A wire network of nine cells at flux 1/2 per square

· · 1 2 ·
· 3 4 5 6
7 8 4 9 ·

Equal digits mark the unit squares of one cell, and thin wires follow the cells' outlines. With f = 1/2 flux quanta per square, bound the lowest eigenvalue λ of (−i d/ds − a)², where a is the vector potential along a wire and junctions are Kirchhoff. In a superconductor, λ sets the Little–Parks shift of Tc.

Bounds are rounded outwards (lower ones down, upper ones up). Percentages come from the printed bounds.

From the picture's lower left corner, the junctions are at A(3, 3), B(2, 2), C(3, 2), D(4, 2), E(1, 1), F(2, 1), G(3, 1), H(4, 1), I(1, 0), J(2, 0), K(3, 0). A ring of length P whose flux is δ from an integer costs at least (2πδ/P)². Share out each wire's kinetic energy among rings:

cells enclosed | wires | P | flux | level | share | share×level ≥
1 | AB AC BC | 4 | 1/2 | π²/16 | 1/4 | 0.154
2 | AC AD CD | 4 | 1/2 | π²/16 | 1/4 | 0.154
3 | BE BF EF | 4 | 1/2 | π²/16 | 1/4 | 0.154
6 | DH DH′ | 4 | 1/2 | π²/16 | 1/4 | 0.154
7 | EI EI′ | 4 | 1/2 | π²/16 | 1/4 | 0.154
8 | EF EI FJ IJ | 4 | 1/2 | π²/16 | 1/4 | 0.154
9 | GH GK HK | 4 | 1/2 | π²/16 | 1/4 | 0.154
1, 4 | AB AC BF CG FJ GK JK | 8 | 3/2 | π²/64 | 1/4 | 0.038
3, 4 | BC BE CG EF FJ GK JK | 8 | 3/2 | π²/64 | 1/4 | 0.038
4, 8 | BC BF CG EF EI GK IJ JK | 8 | 3/2 | π²/64 | 1/4 | 0.038
4, 9 | BC BF CG FJ GH HK JK | 8 | 3/2 | π²/64 | 1/4 | 0.038

No wire's shares may exceed 1 in all, and each wire collects share×level from every ring through it. The phase θ is for later.

wire | cells beside it | ℓ | θ = 2πf∫x dy | share used | cost per probability
AB | 1 | 2 | −2π | 1/2 | 0.154 + 0.038 = 0.192
AC | 1, 2 | 1 | −3π | 3/4 | 0.154 + 0.154 + 0.038 = 0.346
AD | 2 | 2 | −4π | 1/4 | 0.154
BC | 1, 4 | 1 | 0 | 1 | 0.154 + 0.038 + 0.038 + 0.038 = 0.268
BE | 3 | 2 | −π | 1/2 | 0.154 + 0.038 = 0.192
BF | 3, 4 | 1 | −2π | 1 | 0.154 + 0.038 + 0.038 + 0.038 = 0.268
CD | 2, 5 | 1 | 0 | 1/4 | 0.154
CG | 4, 5 | 1 | −3π | 1 | 0.038 + 0.038 + 0.038 + 0.038 = 0.152
DH | 5, 6 | 1 | −4π | 1/4 | 0.154
DH′ | 6 | 3 | −5π | 1/4 | 0.154
EF | 3, 8 | 1 | 0 | 1 | 0.154 + 0.154 + 0.038 + 0.038 = 0.384
EI | 7, 8 | 1 | −π | 3/4 | 0.154 + 0.154 + 0.038 = 0.346
EI′ | 7 | 3 | 0 | 1/4 | 0.154
FJ | 4, 8 | 1 | −2π | 1 | 0.154 + 0.038 + 0.038 + 0.038 = 0.268
GH | 5, 9 | 1 | 0 | 1/2 | 0.154 + 0.038 = 0.192
GK | 4, 9 | 1 | −3π | 1 | 0.154 + 0.038 + 0.038 + 0.038 = 0.268
HK | 9 | 2 | −4π | 1/2 | 0.154 + 0.038 = 0.192
IJ | 8 | 1 | 0 | 1/2 | 0.154 + 0.038 = 0.192
JK | 4 | 1 | 0 | 1 | 0.038 + 0.038 + 0.038 + 0.038 = 0.152

The cheapest wire bounds the whole, so λ ≥ 0.152, set by CG and JK. From above, London's trial state has constant modulus. If its phase winds (0, 1, 1, 1, 0, 1, 1, 0, 1) times around the cells, its loop currents 2πj obey Kirchhoff's equations, with lengths as resistances and winding − flux as the source:

4j₁ − j₂ − j₄ = −1/2
−j₁ + 4j₂ − j₅ = 1 − 1/2
4j₃ − j₄ − j₈ = 1 − 1/2
−j₁ − j₃ + 6j₄ − j₅ − j₈ − j₉ = 1 − 1
−j₂ − j₄ + 4j₅ − j₆ − j₉ = −1/2
−j₅ + 4j₆ = 1 − 1/2
4j₇ − j₈ = 1 − 1/2
−j₃ − j₄ − j₇ + 4j₈ = −1/2
−j₄ − j₅ + 4j₉ = 1 − 1/2

Thus j ≈ (−0.1031, 0.0876, 0.1071, −0.0001, −0.0464, 0.1134, 0.1071, −0.0715, 0.1134), and Σj×(right side) ≈ 0.3748. Times 4π², over the total length 27, this gives λ ≤ 0.5481. The windings (0, 1, 0, 1, 0, 1, 0, 1, 1) give the next-lowest value, 0.5499.

Solving on each wire gives an exact count. The levels below k² number Σ⌊kℓ/π⌋ plus the negative pivots of the Hermitian matrix with diagonal Σ cot kℓ and off-diagonals −Σexp(iθ)/sin kℓ.

Here every kℓ is below π, so only the pivots count.

k | pivots, A to K | count
0.6568 | 1.82, 2.53, 3.52, 1.50, 1.92, 2.25, 2.97, 1.50, 1.99, 1.61, 0.00034 | 0
0.6569 | 1.82, 2.53, 3.52, 1.49, 1.92, 2.25, 2.96, 1.50, 1.99, 1.61, −0.0017 | 1

The count gives 0.43138 ≤ λ ≤ 0.43152. The rings reach 35% of that upper bound, and London's exceeds it by 27%.

The three methods at this and other fields:

flux f | rings' bound, best shares | λ | London's bound | windings
1/16 | 0.0231 | 0.0413 to 0.0414 | 0.0419 | (0, 0, 0, 0, 0, 0, 0, 0, 0)
1/8 | 0.0653 | 0.128 to 0.129 | 0.158 | (0, 0, 0, 1, 0, 0, 0, 0, 0)
3/16 | 0.0949 | 0.177 to 0.178 | 0.191 | (0, 0, 0, 1, 0, 0, 0, 0, 0)
1/4 | 0.139 | 0.281 to 0.282 | 0.307 | (0, 0, 0, 1, 0, 0, 0, 0, 0)
3/8 | 0.137 | 0.394 to 0.395 | 0.484 | (0, 0, 0, 1, 1, 0, 0, 1, 0)
1/2 | 0.154 | 0.43138 to 0.43152 | 0.549 | (0, 1, 1, 1, 0, 1, 1, 0, 1)